Certified correlations of the spin-1 XXZ chain with biquadratic exchange

Each site n ∈ ℤ has a spin Sₙ of length 1 (ħ = 1), and

H = Σₙ [SˣₙSˣₙ₊₁ + SʸₙSʸₙ₊₁ + 1.5 SᶻₙSᶻₙ₊₁ + 0.5 (Sₙ·Sₙ₊₁)²].

Bound the mean of O = (Sᶻₙ)², averaged over n, in every ground state, and then other correlations.

Bounds, including those on probabilities, are rounded outwards (lower ones down, upper ones up). Widths and probabilities come from the printed bounds.

The spectrum of O runs from 0 to 1. A matrix-product state of bond dimension χ = 48 has energy at most U = −0.63 per site. A ground state of H is a trial state for H + tΣₙO, so if that operator's energy is at least L(t), then t⟨O⟩ ≥ L(t) − U.

For t = 0.25, that operator is the sum of the translates of

K = 0.35 (Sˣ₁Sˣ₂ + Sʸ₁Sʸ₂) + 0.3 (Sˣ₂Sˣ₃ + Sʸ₂Sʸ₃) + 0.35 (Sˣ₃Sˣ₄ + Sʸ₃Sʸ₄) + 0.43 Sᶻ₁Sᶻ₂ + 0.64 Sᶻ₂Sᶻ₃ + 0.43 Sᶻ₃Sᶻ₄ + 0.17 (S₁·S₂)² + 0.16 (S₂·S₃)² + 0.17 (S₃·S₄)² − 0.04 (Sᶻ₁)² + 0.165 (Sᶻ₂)² + 0.165 (Sᶻ₃)² − 0.04 (Sᶻ₄)².

The lowest sectors of K begin at −0.440 for total Sᶻ = 0, −0.426 for ±1 and −0.057 for ±2. So ⟨O⟩ ≥ (−0.440 + 0.63)/0.25 ≥ 0.760.

Averaged over translations, any state's density matrix on S₁…S₅ has equal marginals on its first and last four spins. Minimizing the energy over all such matrices, at round values of t picked with hindsight from the optimization below, gives:

t | L(t) | ⟨O⟩
−1 | −1.597 | ≤ 0.967
−0.5 | −1.110 | ≤ 0.960
−0.2 | −0.8240 | ≤ 0.970
0.1 | −0.5527 | ≥ 0.773
0.2 | −0.4681 | ≥ 0.809
0.5 | −0.239 | ≥ 0.782

With t optimized for each side, and shown rounded, the interval closes as follows. Each row rests on separate certificates, which are not printed. At infinite t, H drops out, which leaves a bound on O alone, such as an end of its spectrum. Widths are fractions of the operator's spectral range.

cluster | L(0) | best t (lower, upper) | ⟨O⟩ | width | time
S₁S₂ | −1.00001 | 1.0, −∞ | 0.629 to 1 | 37% | 0.07 s
S₁S₂S₃ | −0.677 | 1.59, −2.9 | 0.643 to 0.995 | 35% | 0.1 s
S₁…S₄ | −0.657 | 0.246, −1.8 | 0.780 to 0.993 | 21% | 0.2 s
S₁…S₅ | −0.641 | 0.226, −0.42 | 0.810 to 0.958 | 15% | 0.7 s

Without any U, S₁…S₅ allows 0 to 1; with U = −0.49999 (χ = 1), 0.587 to 1; with U = −0.603 (χ = 2), 0.728 to 0.991.

The same method bounds other means. The last two columns, from the density matrix that gives L(0) and from the trial state, are uncertified.

operator | spectral range | proved on S₁…S₅ | width | at L(0) | trial state
SˣₙSˣₙ₊₁ + SʸₙSʸₙ₊₁ | 2.828 | −0.625 to −0.261 | 13% | −0.444 | −0.425
SᶻₙSᶻₙ₊₁ | 2 | −0.908 to −0.658 | 13% | −0.806 | −0.802
(Sₙ·Sₙ₊₁)² | 3 | 1.815 to 2.168 | 12% | 2.024 | 1.996
(Sᶻₙ)² | 1 | 0.810 to 0.958 | 15% | 0.895 | 0.895
SᶻₙSᶻₙ₊₂ | 2 | 0.444 to 0.857 | 21% | 0.701 | 0.679
SˣₙSˣₙ₊₂ + SʸₙSʸₙ₊₂ | 2.828 | −0.064 to 0.117 | 6.4% | 0.031 | 0.028
SᶻₙSᶻₙ₊₃ | 2 | −0.856 to −0.334 | 26% | −0.701 | −0.634
SˣₙSˣₙ₊₃ + SʸₙSʸₙ₊₃ | 2.828 | −0.117 to 0.272 | 14% | 0.029 | 0.039

These averages over n have consequences. The spin Sₙ has z component 0 with mean probability 4.2 to 19.0%. The signs of ⟨SˣₙSˣₙ₊₂ + SʸₙSʸₙ₊₂⟩ and ⟨SˣₙSˣₙ₊₃ + SʸₙSʸₙ₊₃⟩ stay open.